A strict-correlation bound on the ground state of six electrons hopping on 11 sites of a face-centred cubic lattice

A finite lattice model has six spin-polarized electrons, at most one per site. With coordinates in units of 1/√2, the sites are A (1,2,0), B (1,1,1), C (0,2,1), D (1,0,2), E (0,1,2), F (2,1,2), G (1,2,2), H (0,0,3), J (1,1,3), K (0,2,3), L (1,2,4). The Coulomb pair energy 36/r is rounded to w = 36, 25, 21, 18, 16, 14, 13 at squared distances r² = 1, 2, 3, 4, 5, 7, 8. An attraction −w to each of H and K (−50 on the site itself) gives the rounded site energies v = A −30, B −42, C −43, D −57, E −72, F −42, G −57, H −75, J −72, K −75, L −57. With n_i counting the particles on site i, the Hamiltonian is Ĥ = T + Σ v_i n_i + W, where W is the total repulsion and T hops with amplitude −t = −15 along the bonds AB, AC, BC, BD, BE, BF, BG, CE, CG, DE, DF, DH, DJ, EG, EH, EJ, EK, FG, FJ, GJ, GK, HJ, JK, JL, KL. E₀ is its lowest eigenvalue.

Bounds are rounded outwards (lower ones down, upper ones up). Gaps come from the printed numbers.

The pair energies are
   B  C  D  E  F  G  H  J  K  L
A 36 36 18 21 21 25 14 16 16 13
B    36 36 36 36 36 21 25 21 16
C       21 36 21 36 18 21 25 16
D          36 36 25 36 36 21 18
E             25 36 36 36 36 21
F                36 21 36 21 21
G                   21 36 36 25
H                      36 25 21
J                         36 36
K                            36

Upper bounds. Without hopping, a best configuration (list of occupied sites) is ACDHKL, with repulsion 334 and site energy −337, so E₀ ≤ −3. A trial vector from diagonalizing 462 states gives E₀ ≤ −95.077, with ⟨n⟩ = A 0.91, B 0.22, C 0.49, D 0.40, E 0.36, F 0.47, G 0.26, H 0.87, J 0.22, K 0.86, L 0.96 (rounding makes them total 6.02). Gaps are relative to the 92.077 that hopping gains.

Lower bounds. For any potential u, Ĥ = (T + Σ (v_i + u_i) n_i) + (W − Σ u_i n_i). The first part describes free fermions, and is at least the sum of its lowest filled levels, which are rounded down here. The second is classical, and is at least its minimum over the 462 configurations.
1. Take u = 0. The filled levels sum to −139.651 − 87.406 − 84.400 − 68.254 − 52.420 − 51.453 = −483.584. The classical minimum is 325, at ACFHKL. So E₀ ≥ −158.584 (gap 69%).
2. Take u = −v, which leaves bare hopping. The filled levels sum to −76.925 − 31.481 − 20.269 − 10.608 − 2.508 + 10.460 = −131.331. The classical minimum is 334 − 337 = −3, at ACDHKL (tied with AEFHKL). So E₀ ≥ −134.331 (gap 43%).
3. Take the mean field of the trial occupations, Σ_{j≠i} w_ij ⟨n_j⟩, rounded and shifted: u = (0, 62, 39, 47, 72, 35, 70, 19, 82, 37, 12). The filled levels sum to −87.173 − 59.694 − 50.436 − 33.665 − 27.498 − 8.623 = −267.089. The classical minimum is 419 − 312 = 107, at BCDGJL. So E₀ ≥ −160.089 (gap 71%).
4. Maximize over u, which is Kohn–Sham theory with the strictly correlated functional, and round: u = (0, 32, 23, 27, 48, 17, 40, 19, 51, 32, 11). The filled levels sum to −103.762 − 63.266 − 60.308 − 41.361 − 36.990 − 19.308 = −324.995. The classical minimum is 381 − 160 = 221, at ACDEJL (tied with ACDJKL, ACFHJK, ADEGHL, ADEGJL, ADGHKL, AEFHKL, BCFHKL and BCHJKL). So E₀ ≥ −103.995 (gap 9.7%).

Before u is rounded, mixtures of the free ground states and of the classical minima share one density, A 0.76, B 0.24, C 0.46, D 0.53, E 0.30, F 0.47, G 0.40, H 0.84, J 0.24, K 0.85, L 0.92 (uncertified; rounding makes them total 6.01). The gap of 8.918 has two sources: the trial vector lies 1.020 above step 4's sum of levels and 7.898 above its classical minimum. Eight of the vector's likeliest configurations are
configuration | repulsion W | Σu | W − Σu above its minimum | probability
ACFHKL | 325 | 102 | 2 | 0.112
ACDHKL | 334 | 112 | 1 | 0.094
AEFHKL | 348 | 127 | 0 | 0.086
ADEHKL | 368 | 137 | 10 | 0.057
ADGHKL | 350 | 129 | 0 | 0.053
AFGHKL | 352 | 119 | 12 | 0.049
ACHJKL | 365 | 136 | 8 | 0.031
ABFHKL | 339 | 111 | 7 | 0.031

Changing the hopping, with u optimized anew and each gap relative to that hopping's gain:
t | E₀ ≥, with u = 0 | E₀ ≥, best u | E₀ ≤ | gap
1 | −83.7 | −6.63 | −4.61 | 125%
2 | −85.5 | −11.69 | −8.42 | 60%
8 | −110.8 | −50.81 | −44.17 | 16%
15 | −158.6 | −103.995 | −95.077 | 9.7%
20 | −199.2 | −144.03 | −133.76 | 7.9%
80 | −715.6 | −658.44 | −642.37 | 2.5%